Freezing one spin at a time: a lower bound for an acyclic C₁₄H₁₆ dianion in the Hubbard model

The neutral parent is C₁₄H₁₆, with the SMILES [CH2]C=CC(=C)C=C(C=C)C(C=C)=C[CH2]. Its 14 carbons, numbered in that order, have one π orbital each, and the 13 bonds are 1–2–3–4–5, 6–7–8–9, 10–11–12, 13–14, 4–6, 7–10 and 10–13. The Hamiltonian is H = −t Σ hᵢⱼ + U Σ nᵢ↑nᵢ↓, where hᵢⱼ = Σσ (c†ᵢσ cⱼσ + h.c.) hops along a bond. Here t = 1 and U = 1, so energies are in units of t.

We bound E₀, the lowest energy of this finite lattice model with 16 π electrons, from below using only 14×14 matrices.

Bounds are rounded outwards (lower ones down, upper ones up), unless marked “about”. Gaps and percentages come from the printed numbers.

The Hückel levels are ±2.219, ±1.859, ±1.414, ±1.142, ±1, ±0.562 and 0 (twice), so 16 free electrons close a shell below a gap of 0.562. Minimizing the one-body part and the interaction separately gives about −14.39. From above, the best determinant found gives −11.7539 and a matrix-product state of bond dimension 200 gives E₀ ≤ −12.0161, a correlation energy of 0.2622.

Every multiplet has a state with eight electrons of each spin. Write H = H↑ + H↓, where H↑ has the up spins' one-body terms and half of the interaction. The down electrons don't move in H↑ (a Falicov–Kimball model), so its minimum is found by freezing them on eight atoms, raising those by 0.5, and filling the lowest eight levels. H↓ has the same minimum. There are 3,003 patterns, in 1,839 symmetry classes, and all were bounded in interval arithmetic in 0.2 s. These are the lowest eight and the highest two. A bond is cut if just one of its ends holds a frozen electron.

frozen on | equivalent patterns | bonds cut | moving electrons there | energy ≥
{2, 4, 7, 8, 9, 10, 11, 13} | 1 | 8 | 3.62 | −6.2684
{2, 4, 6, 7, 8, 9, 11, 13} | 1 | 9 | 3.65 | −6.2618
{2, 4, 7, 8, 9, 11, 12, 13} | 2 | 10 | 3.65 | −6.2602
{2, 3, 4, 7, 8, 9, 11, 13} | 1 | 9 | 3.67 | −6.2376
{1, 2, 4, 7, 8, 9, 11, 13} | 1 | 10 | 3.68 | −6.2349
{2, 4, 7, 9, 10, 11, 12, 13} | 2 | 9 | 3.69 | −6.2269
{2, 4, 6, 7, 9, 10, 11, 13} | 1 | 8 | 3.69 | −6.2232
{2, 4, 6, 7, 8, 10, 11, 13} | 1 | 7 | 3.70 | −6.2212
{1, 3, 5, 6, 7, 10, 12, 14} | 1 | 10 | 4.57 | −5.8051
{1, 3, 5, 6, 10, 11, 12, 14} | 2 | 9 | 4.58 | −5.8031

With {2, 4, 7, 8, 9, 10, 11, 13} frozen, the filled levels are −1.867, −1.542, −1.091, −0.830, −0.781, −0.273, 0 and 0.115, and the next is 0.900. Before rounding, the filled levels add up to the table's first energy, so E₀ ≥ 2×(−6.2684) = −12.5368. That closes 78% of the distance from −14.39 to the upper bound and leaves 199% of the correlation energy.

Nothing yet makes the frozen and the moving electrons share one density, as the two spins do at Sᶻ = 0 in any multiplet. Adding Σ wᵢ(nᵢ↑ − nᵢ↓) to H↑ and subtracting it from H↓ leaves H unchanged, and keeps the halves mirror images. A moving electron now pays wᵢ and a frozen one −wᵢ. The table gives mean densities per spin and atom for the pattern above, each rounded on its own, and tuned values of w, with w₁ = 0.

equivalent atoms | frozen | moving | trial state | w
1 | 0 | 0.75 | 0.65 | 0
2 | 1 | 0.41 | 0.53 | −0.08
3 | 0 | 0.73 | 0.66 | −0.01
4 | 1 | 0.42 | 0.53 | −0.08
5 | 0 | 0.79 | 0.67 | 0.02
6 | 0 | 0.70 | 0.59 | −0.03
7 | 1 | 0.43 | 0.52 | −0.08
8 | 1 | 0.51 | 0.50 | −0.07
9 | 1 | 0.45 | 0.51 | −0.06
10 | 1 | 0.58 | 0.60 | −0.04
11, 13 | 1 | 0.41 | 0.52 | −0.08
12, 14 | 0 | 0.71 | 0.59 | −0.03

lowest patterns now | bonds cut | filled levels' sum ≥ | Σw over the pattern | energy ≥
{2, 3, 5, 6, 8, 10, 12, 14} | 12 | −6.3132 | −0.27 | −6.0432
{2, 3, 5, 6, 8, 10, 12, 13} | 11 | −6.3625 | −0.32 | −6.0425
{1, 4, 7, 8, 9, 10, 12, 14} | 9 | −6.4321 | −0.39 | −6.0421
{2, 4, 5, 6, 8, 10, 12, 14} | 11 | −6.3820 | −0.34 | −6.0420
{1, 2, 5, 6, 8, 10, 12, 14} | 11 | −6.3016 | −0.26 | −6.0416
{2, 4, 5, 6, 8, 10, 12, 13} | 10 | −6.4311 | −0.39 | −6.0411

So E₀ ≥ 2×(−6.0432) = −12.0864, and the gap shrinks by 86%, to 27% of the correlation energy. For other U and electron numbers N the same steps give:

U | N | a lowest pattern at w = 0 | bonds cut | E₀ ≥ | with tuned w | E₀ ≤ (determinant)
−4 | 16 | {1, 3, 5, 6, 8, 10, 12, 14} | 13 | −40.712 | −40.142 | −38.045
0.5 | 16 | {2, 4, 7, 8, 9, 10, 11, 13} | 8 | −14.403 | −14.165 | −14.068
2 | 16 | {2, 4, 7, 8, 9, 10, 11, 13} | 8 | −9.127 | −8.375 | −7.165
4 | 16 | {2, 4, 7, 8, 9, 10, 11, 13} | 8 | −3.234 | −2.242 | 0.312
8 | 16 | {2, 4, 7, 8, 9, 10, 11, 13} | 8 | 6.680 | 7.636 | 10.748
16 | 16 | {3, 4, 5, 6, 7, 10, 11, 13} | 4 | 23.967 | 24.694 | 27.686
1 | 14 | {1, 3, 5, 7, 9, 11, 13} | 12 | −13.634 | −13.634 | −13.082
1 | 18 | {2, 3, 4, 7, 8, 10, 11, 12, 13} | 6 | −10.162 | −9.649 | −9.379